The magnetization curve of the spin-(1, 1, ½, 1) Heisenberg chain of corner-sharing pentagons

Each cell n ∈ ℤ has spins aₙ, bₙ, cₙ and dₙ of lengths 1, 1, ½ and 1 (ħ = 1), and

H = H₀ − h Sᶻ_total, with H₀ = Σₙ [aₙ·bₙ + bₙ·dₙ + dₙ·aₙ₊₁ − 0.25 (aₙ·cₙ + cₙ·aₙ₊₁)].

Bound M, the ground state's Sᶻ per cell, for h ≥ 0.

Bounds on energies, M and h are rounded outwards (lower ones down, upper ones up). Widths come from the printed bounds.

Let e(h) be the ground-state energy per cell. At h = 2.4, the translates of

K = a₁·b₁ + b₁·d₁ + d₁·a₂ − 0.25 a₁·c₁ − 0.25 c₁·a₂ − 1.2 aᶻ₁ − 1.2 aᶻ₂ − 2.4 bᶻ₁ − 2.4 cᶻ₁ − 2.4 dᶻ₁

add up to H. The lowest sectors of K begin at −6.225 for total Sᶻ = ½ (35 states), −6.982 for 3/2 (26), −7.289 for 5/2 (14) and −6.889 for 7/2 (5). So e(2.4) ≥ −7.289.

Below, L ≤ e comes in the same way from clusters of up to eight spins, with optimized weights. These are separate certificates, which are not printed, and L(2.4) = −7.097 improves on the bound from K. A matrix-product state with ⟨H₀⟩ ≤ ε and magnetization m (both rounded safely) gives e ≤ U = ε − hm, rounded up. Reversing all spins shows that M ≥ 0 for h > 0. A ground state at h is a trial state at h′, so (h′ − h)M ≤ U(h) − L(h′), and the best h′ on each side gives the last column. A cluster certificate proves M = 3.5 for h > 3.922.

h | ε | m | U | L | proved M
0 | −4.2314 | 0.1999 | −4.2314 | −4.342 | within ±0.78
0.4 | −4.1996 | 0.5843 | −4.4333 | −4.557 | 0.22 to 1.02
0.8 | −4.0243 | 0.8837 | −4.7312 | −4.855 | 0.48 to 1.28
1.2 | −3.7632 | 1.1448 | −5.1369 | −5.248 | 0.72 to 1.53
1.6 | −3.3901 | 1.411 | −5.6477 | −5.752 | 0.99 to 1.77
2 | −2.8775 | 1.6954 | −6.2683 | −6.355 | 1.29 to 2.08
2.4 | −2.2028 | 2.0018 | −7.0071 | −7.097 | 1.63 to 2.32
2.8 | −1.3815 | 2.3177 | −7.871 | −7.934 | 1.93 to 2.63
3.2 | −0.4875 | 2.6159 | −8.8583 | −8.922 | 2.31 to 2.89
3.6 | 0.6216 | 2.9416 | −9.9681 | −10.011 | 2.61 to 3.21
4 | 2.75 | 3.5 | −11.25 | −11.25 | 3.5

The trial magnetization rises at every step of this grid until it saturates.

At h = 2, the rows 1.6 and 2.4 give (−5.752 + 6.2683)/0.4 ≤ M ≤ (−6.2683 + 7.097)/0.4. That interval depends on the cluster (a run of sites in the order a₁, b₁, c₁, d₁, a₂, …) as follows.

best of up to three clusters of each length, by the sum of both L | L(1.6) | L(2.4) | M(2) | width, as a part of saturation | time
a₁…a₂ | −5.979 | −7.289 | 0.72 to 2.56 | 53% | 0.09 s
a₁…b₂ | −5.791 | −7.114 | 1.19 to 2.12 | 27% | 0.3 s
a₁…c₂ | −5.791 | −7.114 | 1.19 to 2.12 | 27% | 0.5 s
first table (up to 8 spins) | −5.752 | −7.097 | 1.29 to 2.08 | 23% | 1 s

The rounded table can't prove an exactly flat plateau, but it limits how wide one can be. A state of magnetization M has ⟨H₀⟩ ≥ L + hM for every row of the first table. To be a ground state it must lie at or below every trial energy, which is possible only between the fields listed here for chosen values of M.

M | ⟨H₀⟩ ≥ | lowest h | highest h
1/2 | −4.342 | 0 | (−4.0243 + 4.342)/(0.8837 − 0.5) ≤ 0.83
3/2 | −3.352 | (−3.352 + 3.7632)/(1.5 − 1.1448) ≥ 1.15 | (−2.2028 + 3.352)/(2.0018 − 1.5) ≤ 2.30
5/2 | −0.922 | (−0.922 + 2.2028)/(2.5 − 2.0018) ≥ 2.57 | (0.6216 + 0.922)/(2.9416 − 2.5) ≤ 3.50